Ising model on the pyrochlore lattice, with J₁, J₂, J₃, J₃′, J₄ and J₆

The infinite pyrochlore lattice has sites (0,0,0), (1,1,0), (1,0,1), (0,1,1), repeated with periods (2,2,0), (2,0,2) and (0,2,2), with metric R² = x² + y² + z². Each site has a spin σ = ±1, and H = Σ J σᵢσⱼ, counting each pair once, with couplings labelled by symmetry class.

class | R² | example | pairs per site
1 | 2 | (0,0,0) to (1,1,0) | 3
2 | 6 | (0,0,0) to (2,−1,1) | 6
3 | 8 | (0,0,0) to (−2,2,0), no site at its midpoint | 3
3′ | 8 | (0,0,0) to (2,2,0), a site at its midpoint | 3
4 | 10 | (0,0,0) to (−3,1,0) | 6
6 | 16 | (0,0,0) to (4,0,0) | 3

Bound the ground-state energy per site, E₀, for (J₁, J₂, J₃, J₃′, J₄, J₆) = (20, −5, 4, 3, −1, 1), (12, −1, 4, −8, −4, −2), (12, 5, 1, 4, 1, 1) and (−8, 8, 9, 1, 3, −1).

With spatial averages C = ⟨σᵢσⱼ⟩, the energy per site is E = 3J₁C₁ + 6J₂C₂ + 3J₃C₃ + 3J₃′C₃′ + 6J₄C₄ + 3J₆C₆. An inequality that holds in every state of a small cluster can be averaged over all the cluster's symmetry images. That makes it a linear constraint on these moments in any configuration, periodic or not. Below, a, b, c, … are the values on a cluster's sites, in order, and brackets give the classes of their pairs. Each step adds a constraint that the last optimum violates, and minimizes E again. The steps were picked from a wider search, with the final certificate known.

For (20, −5, 4, 3, −1, 1), E = 60C₁ − 30C₂ + 12C₃ + 9C₃′ − 6C₄ + 3C₆. Term by term, E ≥ −120 at the moments (C₁, C₂, C₃, C₃′, C₄, C₆) = (−1, 1, −1, −1, 1, −1).
On the equilateral triangle a (0,0,0), b (1,1,0), c (1,0,1) [all pairs in class 1], ⟨(a+b+c)²⟩ = 3 + 6C₁ ≥ 1, as the sum is odd, so L₁ = 1 + 3C₁ ≥ 0. It was −2 at the last optimum; now linear programming gives E ≥ −80 at (−1/3, 1, −1, −1, 1, −1).
On the triangle a (2,2,0), b (0,1,1), c (2,0,2) [ab, bc in class 2; ac in 3], (a−b+c)² ≥ 1 gives L₂ = 1 − 2C₂ + C₃ ≥ 0. It was −2; now E ≥ −56 at (−1/3, 1, 1, −1, 1, −1).
On (3,−1,0), (0,0,0), (2,2,0) [bc in 3′; ab, ac in 4], (b+c−a)² ≥ 1 gives L₃ = 1 + C₃′ − 2C₄ ≥ 0. It was −2; now E ≥ −50 at (−1/3, 1, 1, −1, 0, −1).
On (0,0,0), (1,1,0), (2,−1,1) [ab in 1; ac, bc in 2], (a+b−c)² ≥ 1 gives L₄ = 1 + C₁ − 2C₂ ≥ 0. It was −4/3; now E ≥ −46 at (−1/3, 1/3, −1/3, −1, 0, −1).
On (0,0,0), (4,0,0), (2,2,0) [bc in 3; ac in 3′; ab in 6], (a+b+c)² ≥ 1 gives L₅ = 1 + C₃ + C₃′ + C₆ ≥ 0. It was −4/3; now E ≥ −42 at (−1/3, 1/3, −1/3, −1, 0, 1/3).
On (0,0,0), (2,2,0), (2,0,2) [bc in 3; ab, ac in 3′], (a+b+c)² ≥ 1 gives L₆ = 1 + C₃ + 2C₃′ ≥ 0. It was −4/3; now E ≥ −40 at (−1/3, 1/3, −1/3, −1/3, 1/3, −1/3).
On a (2,−2,0), b (0,0,0), c (4,0,0), d (2,2,0), e (2,0,2) [ab, cd, ce, de in 3; ac, ae, bd, be in 3′; ad, bc in 6], ⟨(a+b+c+d+e)²⟩ = 5 + 8C₃ + 8C₃′ + 4C₆ ≥ 1, so L₇ = 1 + 2C₃ + 2C₃′ + C₆ ≥ 0. It was −2/3; now E ≥ −38 at (−1/3, 1/3, −1/3, −1/3, 1/3, 1/3).
On a (3,0,−1), b (0,0,0), c (1,1,0), d (2,2,0), e (2,−1,1) [bc, cd in 1; ac, ad, ae, be, ce in 2; bd in 3′; ab, de in 4], ⟨(b+c+d−a−e)²⟩ = 5 + 4C₁ − 6C₂ + 2C₃′ − 4C₄ ≥ 1, so L₈ = 2 + 2C₁ − 3C₂ + C₃′ − 2C₄ ≥ 0. It was −2/3; now E ≥ −36 at (−1/3, 1/3, −1/3, −1/3, 0, 1/3).
The certificate is E + 36 = (33/2)L₁ + 6L₂ + (9/2)L₄ + 3L₇ + 3L₈, in which no term is negative. From above, a search of periodic cells suggests σ = −1 only at (0,0,0), (0,1,1), (2,0,2), (1,3,2), (3,0,3), (0,3,3), (1,1,4), (1,0,5), with periods (4,0,0), (0,4,0), (2,2,4) (16-site cell). Per cell 32 of 48, 32 of 96, 32 of 48, 32 of 48, 48 of 96 and 16 of 48 pairs are antiparallel, which matches the optimum, so E₀ = −36.
Relative to the ordering energy (a uniformly random configuration’s energy minus this one’s), 36, the gap went 233%, 122%, 56%, 39%, 28%, 17%, 11%, 5.6%, 0, and dropping one constraint reopens it to 92% (L₁), 11% (L₂), 13% (L₄), 5.6% (L₇) or 5.6% (L₈). For general couplings the multipliers are (2J₁ + 2J₂ + 2J₃ − J₃′ − 2J₆)/2 on L₁, (6J₃ − 3J₃′ − 3J₄ − 6J₆)/2 on L₂, (3J₃′ + 12J₄ + 6J₆ − 6J₂ − 6J₃)/2 on L₄, (3J₃′ + 3J₄ − 6J₆)/2 on L₆, 3J₆ on L₇ and −3J₄ on L₈. Varying J₃′ alone, the proof holds for 3 ≤ J₃′ ≤ 7.

For (12, −1, 4, −8, −4, −2), E = 36C₁ − 6C₂ + 12C₃ − 24C₃′ − 24C₄ − 6C₆. With L₁ to L₈, E ≥ −78 at (−1/3, 0, −1, 1, 1, 1).
On the sites of L₆, (b+c−a)² ≥ 1 gives L₉ = 1 + C₃ − 2C₃′ ≥ 0. It was −2; now E ≥ −164/3 at (−1/3, 1/9, 1, 1, 1, 1).
On (0,0,0), (−3,1,0), (0,1,1) [ac in 1; ab, bc in 4], (a−b+c)² ≥ 1 gives L₁₀ = 1 + C₁ − 2C₄ ≥ 0. It was −4/3; now E ≥ −40 at (−1/3, 1/3, −1/3, 1/3, 1/3, 1).
On (0,0,0), (4,0,0), (1,1,0) [ac in 1; bc in 4; ab in 6], (a−b+c)² ≥ 1 gives L₁₁ = 1 + C₁ − C₄ − C₆ ≥ 0. It was −2/3; now E ≥ −36 at (−1/3, 1/3, −1/3, 1/3, 1/3, 1/3).
On a (2,1,−1), b (0,0,0), c (2,2,0), d (1,0,1), e (0,1,1) [ac, bd, be, de in 1; ab, ad, cd, ce in 2; ae, bc in 3′], ⟨(b+d+e−a−c)²⟩ = 5 + 8C₁ − 8C₂ − 4C₃′ ≥ 1, so L₁₂ = 1 + 2C₁ − 2C₂ − C₃′ ≥ 0. It was −2/3; now E ≥ −104/3 at (−1/3, 1/9, −7/9, 1/9, 1/3, 1/3).
On (0,0,0), (−2,2,0), (−2,0,2) [all pairs in class 3], (a+b+c)² ≥ 1 gives L₁₃ = 1 + 3C₃ ≥ 0. It was −4/3; now E ≥ −34 at (−1/3, 0, −1/3, 1/3, 1/3, 1/3).
On the sites of L₇, ⟨(c+d+e−a−b)²⟩ = 5 + 8C₃ − 8C₃′ − 4C₆ ≥ 1, so L₁₄ = 1 + 2C₃ − 2C₃′ − C₆ ≥ 0. It was −2/3; now E ≥ −33 at (−1/3, −1/6, 1/3, 2/3, 1/3, 1/3).
On a (4,0,0), b (1,1,0), c (2,2,0), d (1,0,1), e (4,1,1) [ae, bc, bd in 1; cd, ce in 2; ac in 3; ab, ad, be, de in 4], ⟨(b+c+d−a−e)²⟩ = 5 + 6C₁ − 2C₃ − 8C₄ ≥ 1, so L₁₅ = 2 + 3C₁ − C₃ − 4C₄ ≥ 0. It was −2/3; now E ≥ −30 at (−1/3, 0, −1/3, 1/3, 1/3, −1/3).
The certificate is E + 30 = (9/2)L₁ + (9/2)L₉ + 3L₁₀ + 3L₁₂ + 6L₁₄ + (9/2)L₁₅. Take σ = −1 only at (1,3,−2), (2,1,−1), (1,2,−1), (0,0,0), (−2,2,0), (−1,3,0), (0,1,1), (3,2,1), (2,3,1), (2,0,2), (3,1,2), (0,2,2), (−1,0,3), (0,3,3), (1,1,4), (1,0,5), with periods (0,4,0), (4,0,4), (4,0,−4) (32-site cell). Per cell 64 of 96, 96 of 192, 64 of 96, 32 of 96, 64 of 192 and 64 of 96 pairs are antiparallel, which matches the optimum, so E₀ = −30.
Relative to the ordering energy, 30, the gap went 160%, 82%, 33%, 20%, 16%, 13%, 10%, 0, and dropping one constraint reopens it to 27% (L₁), 13% (L₉), 6.7% (L₁₂), 13% (L₁₄) or 10% (L₁₅). Dropping just L₁₀ costs nothing. The simpler choice of σ = −1 only at (0,0,0), (1,5,0), (1,0,1), (3,2,1), (2,3,1), (0,5,1), (0,2,2), (1,3,2), with periods (2,0,2), (2,4,−2), (−2,4,2) (16-site cell) has moments (−1/3, 0, −1/3, 1/3, 1/3, −1), so the certificate's nonzero term is L₁₄ = 2/3, and it lies 6·(2/3) = 4 above the lower bound.

For (12, 5, 1, 4, 1, 1), E = 36C₁ + 30C₂ + 3C₃ + 12C₃′ + 6C₄ + 3C₆. With L₁ to L₁₅, E ≥ −60 at (−1/3, −1, 1, −1, −1, −1).
On (0,0,0), (1,1,0), (2,2,0) [ab, bc in 1; ac in 3′], (a+b+c)² ≥ 1 gives L₁₆ = 1 + 2C₁ + C₃′ ≥ 0. It was −2/3; now E ≥ −54 at (−1/3, −1, 1/3, −1/3, −1, −1).
On (2,2,0), (1,0,1), (3,1,2) [all pairs in class 2], (a+b+c)² ≥ 1 gives L₁₇ = 1 + 3C₂ ≥ 0. It was −2; now E ≥ −34 at (−1/3, −1/3, 1/3, −1/3, −1, −1).
On the sites of L₃, (a+b+c)² ≥ 1 gives L₁₈ = 1 + C₃′ + 2C₄ ≥ 0. It was −4/3; now E ≥ −30 at (−1/3, −1/3, 1/3, −1/3, −1/3, −1).
On (0,0,0), (4,0,0), (2,−1,1) [ac, bc in 2; ab in 6], (a+b+c)² ≥ 1 gives L₁₉ = 1 + 2C₂ + C₆ ≥ 0. It was −2/3; now E ≥ −29 at (−1/3, −1/3, 0, −1/3, −1/3, −1/3).
On a (2,1,−1), b (1,2,−1), c (0,0,0), d (1,1,0), e (2,2,0), f (1,0,1), g (0,1,1) [ab, ad, ae, bd, be, cd, cf, cg, de, df, dg, fg in 1; ac, af, bc, bg, ef, eg in 2; ag, bf, ce in 3′], ⟨(a+b+c+d+e+f+g)²⟩ = 7 + 24C₁ + 12C₂ + 6C₃′ ≥ 1, so L₂₀ = 1 + 4C₁ + 2C₂ + C₃′ ≥ 0. It was −4/3; now E ≥ −18 at (−1/6, −1/3, −1/3, 1/3, −2/3, −1/3).
On a (2,1,−1), b (2,−2,0), c (3,−1,0), d (0,0,0), e (4,0,0), f (1,0,1), g (2,0,2), add these lines, whose means follow the arrows:
  bc + ce + df + fg → 4C₁
  ac + ad + ae + af + bf + cf + cg → 7C₂
  bd + eg → 2C₃
  be + bg + dg → 3C₃′
  ab + ag + cd + ef → 4C₄
  de → C₆
Over 2⁷ states the least sum is −3, so L₂₁ = 3 + 4C₁ + 7C₂ + 2C₃ + 3C₃′ + 4C₄ + C₆ ≥ 0. It was −8/3; now E ≥ −14 at (−1/3, −1/3, 1, 1, −1, −1/3).
The certificate is E + 14 = (1/2)L₁₇ + (3/2)L₁₉ + (15/2)L₂₀ + (3/2)L₂₁. Take σ = −1 only at (0,2,−2), (1,3,−2), (0,0,0), (1,1,0), (−2,2,0), (3,3,0), (1,0,1), (0,1,1), (3,2,1), (−2,3,1), (−2,0,2), (3,1,2), (−1,0,3), (2,1,3), (1,2,3), (0,3,3), with periods (0,4,0), (4,0,4), (4,0,−4) (32-site cell). Per cell 48 of 96, 128 of 192, 32 of 96, 64 of 96, 96 of 192 and 64 of 96 pairs are antiparallel, and the moments are (0, −1/3, 1/3, −1/3, 0, −1/3), so E₀ = −14.
Relative to the ordering energy, 14, the gap went 329%, 286%, 143%, 114%, 107%, 29%, 0, and dropping one constraint reopens it to 7.1% (L₁₇), 7.1% (L₁₉), 71% (L₂₀) or 29% (L₂₁). The simpler choice of σ = −1 only at (0,0,0), (1,5,0), (1,0,1), (3,2,1), (2,3,1), (0,5,1), (0,2,2), (1,3,2), with periods (2,0,2), (2,4,−2), (−2,4,2) (16-site cell) has moments (−1/3, 0, −1/3, 1/3, 1/3, −1), so the certificate's nonzero terms are L₁₇ = 1 and L₂₁ = 7/3, and it lies (1/2)·1 + (3/2)·(7/3) = 4 above the lower bound.

For (−8, 8, 9, 1, 3, −1), E = −24C₁ + 48C₂ + 27C₃ + 3C₃′ + 18C₄ − 3C₆. With L₁ to L₂₁, E ≥ −59 at (1, −1/3, −1/3, −1/3, −1/3, 1).
On (−1,−1,0), (0,0,0), (1,0,1) [ab, bc in 1; ac in 2], (a−b+c)² ≥ 1 gives L₂₂ = 1 − 2C₁ + C₂ ≥ 0. It was −4/3; now E ≥ −43 at (1/3, −1/3, −1/3, −1/3, −1/3, 1).
On the sites of L₁₁, (b+c−a)² ≥ 1 gives L₂₃ = 1 − C₁ + C₄ − C₆ ≥ 0. It was −2/3; now E ≥ −289/7 at (1/3, −1/3, −1/3, 1/21, −3/7, 5/21).
On (2,1,−1), (3,−1,0), (0,0,0) [ab, ac in 2; bc in 4], (a+b+c)² ≥ 1 gives L₂₄ = 1 + 2C₂ + C₄ ≥ 0. It was −2/21; now E ≥ −121/3 at (1/3, −1/3, −1/3, −1/9, −1/3, 1/3).
On a (2,0,−2), b (1,−2,−1), c (3,−1,0), d (0,0,0), e (1,1,0) [de in 1; ab, ac, ae, bc, bd in 2; ad, ce in 3; be, cd in 4], ⟨(a+b+c+d+e)²⟩ = 5 + 2C₁ + 10C₂ + 4C₃ + 4C₄ ≥ 1, so L₂₅ = 2 + C₁ + 5C₂ + 2C₃ + 2C₄ ≥ 0. It was −2/3; now E ≥ −473/13 at (5/13, −3/13, −1/3, −1/3, −11/39, 1/3).
On a (3,0,−1), b (2,1,−1), c (0,0,0), d (4,0,0), e (1,1,0), f (2,2,0), g (1,0,1), add:
  −(ab + ad + be + ce + ef + eg) → −6C₁
  af + bd + bg + fg → 4C₂
  cf → C₃′
  ac + dg → 2C₄
  −cd → −C₆
Over 2⁷ states the least sum is −4, so L₂₆ = 4 − 6C₁ + 4C₂ + C₃′ + 2C₄ − C₆ ≥ 0. It was −6/13; now E ≥ −35 at (4/9, −1/9, −1/3, 2/9, −11/18, −1/9).
The certificate is E + 35 = 5L₁₃ + 6L₂₂ + 6L₂₅ + 3L₂₆. Take σ = −1 only at (0,0,0), (1,1,0), (1,0,1), (0,1,1), (0,2,2), (1,3,2), (1,2,3), (0,3,3), with periods (4,0,0), (0,4,0), (2,2,4) (16-site cell). Per cell 16 of 48, 64 of 96, 32 of 48, 32 of 48, 48 of 96 and 16 of 48 pairs are antiparallel, and the moments are (1/3, −1/3, −1/3, −1/3, 0, 1/3), so E₀ = −35.
Relative to the ordering energy, 35, the gap went 69%, 23%, 18%, 15%, 4.0%, 0, and dropping one constraint reopens it to 7.1% (L₁₃), 6.5% (L₂₂), 11% (L₂₅) or 4.0% (L₂₆). The simpler choice of σ = −1 only where y ≡ 0, 3 mod 4 (8-site cell) has moments (1/3, −1/3, −1/3, −1/3, 1/3, 1), so the certificate's nonzero term is L₂₅ = 2/3, and it lies 6·(2/3) = 4 above the lower bound.

The searches whose results were kept took 2 s.